A ladder of bounds on the lowest ¹A₁, ³B₂ and ¹B₂ levels of two electrons on three charges 3/2 (isosceles triangle with apex angle 120°, R = 1 bohr)

Two electrons move in the continuum around fixed point charges: X(1) and X(3) are each a distance R from X(2), at an angle of 120°, where R = 1. In atomic units Ĥ = h₁ + h₂ + 1/r₁₂, with h = −∇²/2 − (3/2)/r_X(1) − (3/2)/r_X(2) − (3/2)/r_X(3). Energies omit the Coulomb energy among the centres, 2·(9/4)/1 + (9/4)/1.732 ≈ 5.799. The point group is C2v, with X(1) at (0, 0.87, −0.17), X(2) at (0, 0, 0.33) and X(3) at (0, −0.87, −0.17). In each of the sectors ¹A₁ (totally symmetric), ³B₂ (transforming like y) and ¹B₂, the levels are E₀ ≤ E₁ ≤ …, with each multiplet counted once. Enclose E₀.

Bounds are rounded outwards (lower ones and ρ down, upper ones up). Percentage gaps come from the printed numbers.

The simplest bound unites the centres. With the hydrogen-like g_A = −∇²/2 − 4.5/r_A, h = (1/3)g_X(1) + (1/3)g_X(2) + (1/3)g_X(3), so dropping the repulsion and filling each g's shells gives at least −20.25 for singlets (1s²) and −12.65625 for triplets (1s 2s). The states of h below −0.48 are counted by the eigenvalues above 1 of its Birman–Schwinger kernel. Expanding that in 1518 Sturmians, with a bound on the rest, shows that eigenvalue number 31 is at most 0.962, so there are only 30: 13×a₁ + 7×b₂ + 7×b₁ + 3×a₂. Gaussian orbitals |i⟩ approximate those, and 6×a₁ + 3×b₂ + a₂ + 3×b₁ more allow for correlation. Bounds on their residuals prove h ≥ Σ eᵢ|i⟩⟨i| − 0.48(1 − P), where P projects on all 43. These are the main ones used below, with their radius about the centre of charge, their mean inverse distance from each kind of centre (which shows where they sit) and their e:

orbital | √⟨r²⟩ | ⟨1/r_X(1)⟩ | ⟨1/r_X(2)⟩ | e
1a₁ | 0.891 | 1.14 | 1.66 | −4.154
1b₂ | 1.27 | 1.25 | 0.91 | −2.836
2a₁ | 1.48 | 0.80 | 1.04 | −2.113
3a₁ | 2.2 | 0.58 | 0.73 | −1.601
2b₂ | 2.6 | 0.52 | 0.50 | −1.172
3b₂ | 2.9 | 0.48 | 0.44 | −1.129

¹A₁ has 19·20/2 (a₁⊗a₁) + 10·11/2 (b₂⊗b₂) + 10·11/2 (b₁⊗b₁) + 4·5/2 (a₂⊗a₂) = 310 configurations. ³B₂ has 19·10 (a₁⊗b₂) + 10·4 (b₁⊗a₂) = 230 configurations. ¹B₂ has 19·10 (a₁⊗b₂) + 10·4 (b₁⊗a₂) = 230 configurations. Without repulsion a configuration has its bare energy, the sum of its e. A state with an electron outside P is only known to lie above −4.154 − 0.48 = −4.634, a ceiling on every bound from these orbitals. Bazley's projection restores part of the repulsion: by Cauchy–Schwarz, 1/r₁₂ is at least the operator that is (Q r₁₂ Q)⁻¹ on a set Q of configurations and 0 elsewhere, so that replacement lowers every level.

Alone in Q, a configuration is lifted by 1/⟨r₁₂⟩, which is less than its true ⟨1/r₁₂⟩, while the others stay at their bare energies. The lowest few are:

sector | configuration | bare | ⟨r₁₂⟩ | bare + 1/⟨r₁₂⟩ | ⟨1/r₁₂⟩
¹A₁ | (1a₁)² | −4.154 − 4.154 = −8.308 | 1.142 | −7.43 | 1.15
¹A₁ | 1a₁ 2a₁ | −4.154 − 2.113 = −6.267 | 1.454 | −5.58 | 0.943
¹A₁ | 1a₁ 3a₁ | −4.154 − 1.601 = −5.755 | 2.122 | −5.28 | 0.675
¹A₁ | (1b₂)² | −2.836 − 2.836 = −5.672 | 1.605 | −5.05 | 0.895
³B₂ | 1a₁ 1b₂ | −4.154 − 2.836 = −6.990 | 1.675 | −6.39 | 0.685
³B₂ | 1a₁ 2b₂ | −4.154 − 1.172 = −5.326 | 2.502 | −4.93 | 0.476
³B₂ | 1a₁ 3b₂ | −4.154 − 1.129 = −5.283 | 2.897 | −4.94 | 0.414
³B₂ | 1b₂ 2a₁ | −2.836 − 2.113 = −4.949 | 1.888 | −4.42 | 0.622
¹B₂ | 1a₁ 1b₂ | −4.154 − 2.836 = −6.990 | 1.177 | −6.14 | 1.12
¹B₂ | 1a₁ 2b₂ | −4.154 − 1.172 = −5.326 | 2.488 | −4.92 | 0.507
¹B₂ | 1a₁ 3b₂ | −4.154 − 1.129 = −5.283 | 2.879 | −4.94 | 0.461
¹B₂ | 1b₂ 2a₁ | −2.836 − 2.113 = −4.949 | 1.700 | −4.36 | 0.782

With Q made of all configurations of the lowest orbitals (15 s in all), each sector's first two levels are bounded as follows:

orbitals | size of Q in ¹A₁ | E₀ ≥ | E₁ ≥ | size of Q in ³B₂ | E₀ ≥ | E₁ ≥ | size of Q in ¹B₂ | E₀ ≥ | E₁ ≥
1 | 1 | −7.433 | −6.267 | 0 | −6.990 | −5.326 | 0 | −6.990 | −5.326
2 | 2 | −7.410 | −6.267 | 1 | −6.393 | −5.326 | 1 | −6.141 | −5.326
3 | 4 | −7.398 | −5.755 | 2 | −6.390 | −5.326 | 2 | −6.137 | −5.326
4 | 5 | −7.394 | −5.755 | 2 | −6.390 | −5.326 | 2 | −6.137 | −5.326
6 | 12 | −7.371 | −5.565 | 4 | −6.374 | −5.326 | 4 | −6.126 | −5.326
9 | 18 | −7.368 | −5.559 | 13 | −6.366 | −4.952 | 13 | −6.103 | −4.938
13 | 34 | −7.364 | −5.539 | 21 | −6.366 | −4.952 | 21 | −6.102 | −4.938
30 | 153 | −7.354 | −5.531 | 112 | −6.359 | −4.943 | 112 | −6.092 | −4.929
36 | 211 | −7.346 | −5.517 | 156 | −6.355 | −4.940 | 156 | −6.071 | −4.925
43 | 310 | −7.298 | −5.482 | 230 | −6.334 | −4.928 | 230 | −6.021 | −4.908

For a normalized ψ of K symmetrized correlated Gaussians, λ = ⟨Ĥ⟩ is an upper bound and r = (Ĥ − λ)ψ is the residual. If λ < ρ ≤ E₁, then (Ĥ − E₀)(Ĥ − ρ) ≥ 0, which gives Temple's E₀ ≥ λ − ‖r‖²/(ρ − λ). Even with half its kinetic energy, h is certified to stay above −5.6. So with T the electrons' kinetic energy and any s > 0, Ĥ + c ≥ (T + s)/2 for c = 11.2 + s/2. Dividing the product by Ĥ + c discounts the residual's short wavelengths, and gives the weighted bound E₀ ≥ λ − μ(ρ + c)/(ρ − λ) for a certified μ ≥ 2⟨r|(T + s)⁻¹|r⟩. Both norms are rounded up far enough to cover the rounding of λ.

¹A₁ has ρ = −5.482, s = 2 and c = 12.2:

K | λ | ‖r‖² | μ | Temple's bound | weighted bound | seconds
4 | −7.206 | 3.92 | 0.100 | −9.48 | −7.596 | 0.1
8 | −7.233 | 2.64 | 0.0379 | −8.75 | −7.379 | 0.3
16 | −7.2480 | 1.54 | 0.00741 | −8.121 | −7.2762 | 0.6
32 | −7.25050 | 0.613 | 0.00107 | −7.598 | −7.25457 | 1.3
64 | −7.250872 | 0.242 | 0.000111 | −7.388 | −7.251294 | 4.2
128 | −7.2509090 | 0.103 | 1.07×10⁻⁵ | −7.3092 | −7.2509497 | 13
256 | −7.25091235 | 0.0368 | 1.48×10⁻⁶ | −7.2718 | −7.25091798 | 47

In the last row ρ − λ = 1.76891235, so the weighted bound subtracts 1.48×10⁻⁶·6.718/1.76891235 ≤ 0.00000563.

³B₂ has ρ = −4.928, s = 2 and c = 12.2:

K | λ | ‖r‖² | μ | Temple's bound | weighted bound | seconds
4 | −6.278 | 3.53 | 0.0869 | −8.90 | −6.747 | 0.1
8 | −6.306 | 2.12 | 0.0317 | −7.85 | −6.474 | 0.3
16 | −6.3186 | 1.34 | 0.00678 | −7.283 | −6.3541 | 0.6
32 | −6.32113 | 0.585 | 0.000899 | −6.742 | −6.32583 | 1.4
64 | −6.321450 | 0.223 | 8.94×10⁻⁵ | −6.482 | −6.321917 | 3.9
128 | −6.3214811 | 0.0788 | 1.09×10⁻⁵ | −6.3781 | −6.3215380 | 12
256 | −6.32148413 | 0.0385 | 1.90×10⁻⁶ | −6.3492 | −6.32149405 | 46

In the last row ρ − λ = 1.39348413, so the weighted bound subtracts 1.90×10⁻⁶·7.272/1.39348413 ≤ 0.00000992.

¹B₂ has ρ = −4.908, s = 2 and c = 12.2:

K | λ | ‖r‖² | μ | Temple's bound | weighted bound | seconds
4 | −5.903 | 3.79 | 0.128 | −9.72 | −6.842 | 0.1
8 | −5.948 | 2.94 | 0.0463 | −8.78 | −6.273 | 0.2
16 | −5.9648 | 1.56 | 0.00961 | −7.45 | −6.0312 | 0.5
32 | −5.9682 | 0.751 | 0.00161 | −6.677 | −5.9793 | 1.2
64 | −5.96886 | 0.311 | 0.000166 | −6.263 | −5.97001 | 3.8
128 | −5.968922 | 0.112 | 1.81×10⁻⁵ | −6.075 | −5.969047 | 12
256 | −5.9689281 | 0.0445 | 2.57×10⁻⁶ | −6.0109 | −5.9689458 | 46

In the last row ρ − λ = 1.0609281, so the weighted bound subtracts 2.57×10⁻⁶·7.292/1.0609281 ≤ 0.0000177.

Here are the lower bounds together. In brackets is each one's gap to the best upper bound, relative to the ionization energy (the ion's ground energy, from a separate trial function, less this level's upper bound: −4.151 + 7.250 = 3.099 for ¹A₁, −4.151 + 6.321 = 2.170 for ³B₂, −4.151 + 5.968 = 1.817 for ¹B₂).

method | ¹A₁ | ³B₂ | ¹B₂
united centres | −20.25 (419%) | −12.657 (292%) | −20.25 (786%)
bare | −8.308 (34%) | −6.990 (31%) | −6.990 (56%)
Bazley, one configuration | −7.433 (5.9%) | −6.393 (3.3%) | −6.141 (9.5%)
Bazley, 43 orbitals | −7.298 (1.5%) | −6.334 (0.58%) | −6.021 (2.9%)
Temple | −7.2718 (0.67%) | −6.3492 (1.3%) | −6.0109 (2.3%)
weighted | −7.25091798 (0.00018%) | −6.32149405 (0.00046%) | −5.9689458 (0.00097%)
E₀ ∈ | [−7.25091798, −7.25091235] | [−6.32149405, −6.32148413] | [−5.9689458, −5.9689281]

³B₂ − ¹A₁ is in [0.92941830, 0.92943385], and the first row whose bound on ³B₂ proves that order is "bare". ¹B₂ − ¹A₁ is in [1.28196655, 1.28198988], and the first row whose bound on ¹B₂ proves that order is "bare". Adding at least 5.799 for the centres puts ¹A₁ above −1.452, at least 0.798 above separated centres with one 1s electron on a charge 3/2 and one 1s electron on another charge 3/2 (−9/8 − 9/8 = −2.25). Adding at least 5.799 for the centres puts ³B₂ above −0.523, at least 1.727 above separated centres with one 1s electron on a charge 3/2 and one 1s electron on another charge 3/2. The lowest triplet is ³B₂, as the same methods give ³A₁ ≥ −5.631, ³B₁ ≥ −5.451 and ³A₂ ≥ −4.864. The last trial functions have these means, which are not bounds (Σ runs over the electrons, and equivalent centres are averaged):

state | kinetic energy | r₁₂ | 1/r₁₂ | Σ1/r_X(1) | Σ1/r_X(2)
¹A₁ | 3.106 | 1.32 | 0.963 | 2.253 | 3.042
³B₂ | 3.765 | 1.78 | 0.640 | 2.350 | 2.451
¹B₂ | 3.507 | 1.42 | 0.912 | 2.199 | 2.528